Lower bounds from smaller clusters, for a biexciton with hole masses 3 and 1 and electron masses 5 and 2 in a plane

Four point charges move in a continuous plane, with H = Σ pᵢ²/2mᵢ + Σᵢ<ⱼ qᵢqⱼ/rᵢⱼ and ħ = 1. Particles 1 to 4 have charges −1, +1, −1, +1 and masses 5, 3, 2, 1. E is the bottom of the spectrum, at zero total momentum. Labels such as 12 name groups of particles. Bound E by splitting H.

Bounds are rounded outwards (lower ones down, upper ones up), with each ν in the sums over pairs rounded down. Gaps, and percentages of them, come from the printed numbers.

If H is split into pieces, E is at least the sum of their ground energies. An attraction −g/r with kinetic energy νk²/2, where the momentum k is conjugate to the separation, has the ground energy −2g²/ν. An isolated pair has ν = 1/mᵢ + 1/mⱼ:
attracting pairs | g | ν | energy alone
12 | 1 | 8/15 | −3.75
14 | 1 | 1.2 | −5/3
23 | 1 | 5/6 | −2.4
34 | 1 | 1.5 | −4/3

Drop the repulsions (13, 24) and divide each particle's kinetic energy equally among its attractions. Rounded down, the pairs get ν₁₂ = 4/15; ν₁₄ = 0.6; ν₂₃ = 5/12; ν₃₄ = 0.75, so E ≥ −2[1/(4/15) + 1/0.6 + 1/(5/12) + 1/0.75] = −18.300. Better, particle 1 gives 0.96 to 12 and 0.04 to 14; 2 gives 0.95 to 12 and 0.05 to 23; 3 gives 0.98 to 23 and 0.02 to 34; 4 gives 0.5 to 14 and 0.5 to 34. Then ν₁₂ = 0.5086; ν₁₄ = 0.508; ν₂₃ = 0.5066; ν₃₄ = 0.51, and E ≥ −2[1/0.5086 + 1/0.508 + 1/0.5066 + 1/0.51] ≥ −15.739.

At zero total momentum p₁ can be eliminated, and any combination Σcₙpₙ with cⱼ − cᵢ = 1 (and c₁ = 0) is conjugate to the separation of i and j. A semidefinite program picks
k₁₂ = p₂ + 0.56p₃ + 0.35p₄, ν₁₂ = 0.476
k₁₄ = 0.13p₂ + 0.27p₃ + p₄, ν₁₄ = 0.782
k₂₃ = −0.24p₂ + 0.76p₃ + 0.2p₄, ν₂₃ = 0.64
k₃₄ = −0.07p₂ − 0.38p₃ + 0.62p₄, ν₃₄ = 0.852
To three decimals, Σνk² is 0.53p₂² + 0.699p₃² + 1.193p₄² + 0.4p₂·p₃ + 0.401p₂·p₄ + 0.402p₃·p₄, and twice the kinetic energy is 0.533p₂² + 0.7p₃² + 1.2p₄² + 0.4p₂·p₃ + 0.4p₂·p₄ + 0.4p₃·p₄. Unrounded, the latter minus the former is positive semidefinite. So E ≥ −2[1/0.476 + 1/0.782 + 1/0.64 + 1/0.852] ≥ −12.232.

A triple can also keep part of a repulsion. Each takes a positive part of the kinetic form, which fixes its three ν (rounded here, with their shares of the isolated values; the rest of each is spent in triples that lack that pair). Its energy is at least inf (hφ)/φ for its Hamiltonian h and any φ > 0 (Barta). Here log φ is a polynomial of 255 terms in compactified distances, and Bernstein expansions verify the infimum. With optimized shares:
124: potential −0.44/r₁₂ − 0.74/r₁₄ + 0.69/r₂₄, with ν₁₂ = 0.2319 (43%), ν₁₄ = 0.6010 (50%), ν₂₄ = 0.2985 (22%). Its pair 14 alone would have −1.822, and the triple is above −1.8500.
123: potential −0.56/r₁₂ − 0.77/r₂₃ + 0.81/r₁₃, with ν₁₂ = 0.2971 (56%), ν₂₃ = 0.5469 (66%), ν₁₃ = 0.1769 (25%). Its pair 23 alone would have −2.168, and the triple is above −2.2770.
234: potential −0.23/r₂₃ − 0.58/r₃₄ + 0.31/r₂₄, with ν₂₃ = 0.2321 (28%), ν₃₄ = 0.7028 (47%), ν₂₄ = 0.1727 (13%). Its pair 34 alone would have −0.9573, and the triple is above −0.9796.
134: potential −0.26/r₁₄ − 0.42/r₃₄ + 0.19/r₁₃, with ν₁₄ = 0.4185 (35%), ν₃₄ = 0.5928 (40%), ν₁₃ = 0.0442 (6.3%). Its pair 34 alone would have −0.5951, and the triple is above −0.8400, by a smaller φ of 71 terms.
So E ≥ −1.8500 − 2.2770 − 0.9796 − 0.8400 ≥ −5.947.

From above, 200 correlated Gaussians give E ≤ −5.207, in ball arithmetic. Relative to that energy:
pieces | E ≥ | gap | seconds
pairs, equal shares | −18.300 | 251% | –
pairs, tuned shares | −15.739 | 202% | –
pairs, mixed momenta | −12.232 | 135% | 0.03
triples | −5.947 | 14% | 310
Thus −5.947 ≤ E ≤ −5.207, from the row for triples. Triples close 89% of the gap that pairs leave.

The rest is uncertified. The triples' own trial energies add up to −5.800, so up to about 20% of their gap comes from bounding them, and the rest from the splitting. With the repulsions dropped, the best triples would give about −11.7. In the Gaussian state the repulsion is 1.64 (13) and 1.51 (24), or 45% of the pairs' gap of 7.025. Each triple's mean in that state exceeds its bound. The last column is the loss, relative to |E|, of the best splitting without that triple and its copies.
triple | mean | excess, over all copies | loss without it
124 | −1.6219 | 0.2281 | 15%
123 | −2.1050 | 0.1720 | 28%
234 | −0.8214 | 0.1582 | 6.2%
134 | −0.6595 | 0.1805 | 3.5%

The relaxations' optimal ⟨1/r⟩, beside the Gaussian state's:
pairs | coupling | pairs' optimum | triples' optimum | Gaussians
12 | −1 | 8.40 | 6.0 | 6.85
13 | +1 | dropped | 1.7 | 1.64
14 | −1 | 5.12 | 2.7 | 1.86
23 | −1 | 6.25 | 3.2 | 2.28
24 | +1 | dropped | 1.4 | 1.51
34 | −1 | 4.69 | 2.8 | 2.58